Effective mass along ∇z from the ground state's density, in a hexagonal lattice with space group P6₃mc

In the infinite continuum, H = −∇² + (∇²√ρ)/√ρ has ground state √ρ, where

ρ = 1 − 0.2 C₁ + 0.25 C₂
C₁ = [sin x − sin y − sin(x − y)] sin z
C₂ = [cos x + cos y + cos(x − y)] sin 2z

The coordinates are the phases of the reciprocal basis vectors, in which ∇² = ∂x² + ∂x∂y + ∂y² + 0.5∂z². For small k along ∇z the lowest band is φ|k|². Bound φ = m/m*, which is also a mean-field condensate's superfluid fraction at this density.

Bounds are rounded outwards (lower ones down, upper ones up). Percentages come from the printed numbers.

For periodic u, the state √ρ exp(iκ(z + u)) has energy κ²J, where J = ⟨ρ|∇(z + u)|²⟩ is a mean over the cell. The best u is exact to order κ², so φ = min J/0.5. Subdividing the cell proves 0.22 ≤ ρ ≤ 1.78, so φ ≥ 0.22. By Cauchy–Schwarz, any conserved current also gives a lower bound. A uniform one gives φ ≥ 1/⟨1/ρ⟩ ≥ 0.90, and straight streamlines (Leggett) the mean of each line's harmonic mean, φ ≥ 0.91. At fixed z, ρ averages to 1, so no u(z) improves on φ ≤ 1.

Any u has a residual r = ∇·ρ∇(z + u), and correcting it would lower J by exactly ⟨r (−∇·ρ∇)⁻¹ r⟩. Replacing ρ there by its extremes puts the minimum between J − R/0.22 and J − R/1.78, where R = ⟨r (−∇²)⁻¹ r⟩. These 14 waves are needed, with −∇²f = tf:

wave | t | mean square
f₁ = [sin x − sin y − sin(x − y)] cos z | 1.5 | 3/4
f₂ = [cos x + cos y + cos(x − y)] cos 2z | 3 | 3/4
f₃ = [sin x − sin y − sin(x − y)] sin z | 1.5 | 3/4
f₄ = sin 2z | 2 | 1/2
f₅ = [cos x + cos y + cos(x − y)] sin 2z | 3 | 3/4
f₆ = [sin 2x − sin 2y − sin(2x − 2y)] sin z | 4.5 | 3/4
f₇ = [cos(2x − y) + cos(x − 2y) + cos(x + y)] sin 2z | 5 | 3/4
f₈ = [sin x − sin y − sin(x − y)] sin 3z | 5.5 | 3/4
f₉ = [cos 2x + cos 2y + cos(2x − 2y)] sin 2z | 6 | 3/4
f₁₀ = sin 4z | 8 | 1/2
f₁₁ = [sin 2x − sin 2y − sin(2x − 2y)] sin 3z | 8.5 | 3/4
f₁₂ = [cos x + cos y + cos(x − y)] sin 4z | 9 | 3/4
f₁₃ = [cos(2x − y) + cos(x − 2y) + cos(x + y)] sin 4z | 11 | 3/4
f₁₄ = [cos 2x + cos 2y + cos(2x − 2y)] sin 4z | 12 | 3/4

∇z·∇C₁ = 0.5 f₁ and ∇z·∇C₂ = f₂. So u = 0 has r = −0.1 f₁ + 0.25 f₂ and R = 0.1²×(3/4)/1.5 + 0.25²×(3/4)/3 ≈ 0.02063, giving 0.812 ≤ φ ≤ 0.977, which gains nothing from below. Next vary u in f₁ and f₂.

−∇·(C₁∇f₁) = (3/4) f₄ − (3/4) f₅ + (5/4) f₇ − (3/4) f₉
−∇·(C₂∇f₁) = (3/8) f₆ − f₈ + (7/8) f₁₁
−∇·(C₁∇f₂) = (3/4) f₃ − (3/4) f₆ − (7/4) f₈ + (5/4) f₁₁
−∇·(C₂∇f₂) = 3 f₁₀ + (9/4) f₁₂ + (11/4) f₁₃ + (3/2) f₁₄

With coefficients c₁ and c₂, J = 0.5 + 0.15 c₁ − 0.375 c₂ + 1.125 c₁² + 2.25 c₂². Near its minimum, u = −0.067 f₁ + 0.083 f₂ has J ≈ 0.4794 and
r = 0.0005 f₁ + 0.001 f₂ + 0.01245 f₃ − 0.01005 f₄ + 0.01005 f₅ − 0.00616875 f₆ − 0.01675 f₇ − 0.0458 f₈ + 0.01005 f₉ − 0.06225 f₁₀ + 0.03540625 f₁₁ − 0.0466875 f₁₂ − 0.0570625 f₁₃ − 0.031125 f₁₄.
Then R ≈ 0.00129 (its largest parts being 22% from f₈, 19% from f₁₀ and 17% from f₁₃), so 0.947 ≤ φ ≤ 0.958. The best u has the symmetry of ∇z·∇ρ, and all such waves up to a cutoff give:

symmetrized waves in u | J/0.5 ≤ | φ ≥ | φ ≤ | width/(1 − φ) | time
8 with t ≤ 3 | 0.9585 | 0.9477 | 0.9572 | 21% | 0.9 ms
20 with t ≤ 7.5 | 0.9578 | 0.9498 | 0.9568 | 16% | 1 ms
47 with t ≤ 13.5 | 0.95580 | 0.95499 | 0.95570 | 1.6% | 2 ms
107 with t ≤ 25.5 | 0.955588 | 0.955477 | 0.955574 | 0.22% | 2 ms
240 with t ≤ 47.5 | 0.955558 | 0.955543 | 0.955557 | 0.031% | 6 ms
530 with t ≤ 83 | 0.95555373 | 0.95555319 | 0.95555367 | 0.0011% | 27 ms

So 1.04651369 ≤ m*/m ≤ 1.04651422. Second order in ρ − 1 gives 1 − 0.02063/0.5, which is provably too high, by about 7.2% of 1 − φ. Along ∇x, φ lies in [0.9813, 0.9814], so that direction is lighter.

Changing the modulation gives:

ρ | second order | certified φ
1 − 0.1 C₁ + 0.125 C₂ | 0.9897 | [0.9895, 0.9896]
1 + 0.25 C₂ | 0.9688 | [0.9670, 0.9671]
1 − 0.2 C₁ | 0.9900 | [0.9897, 0.9898]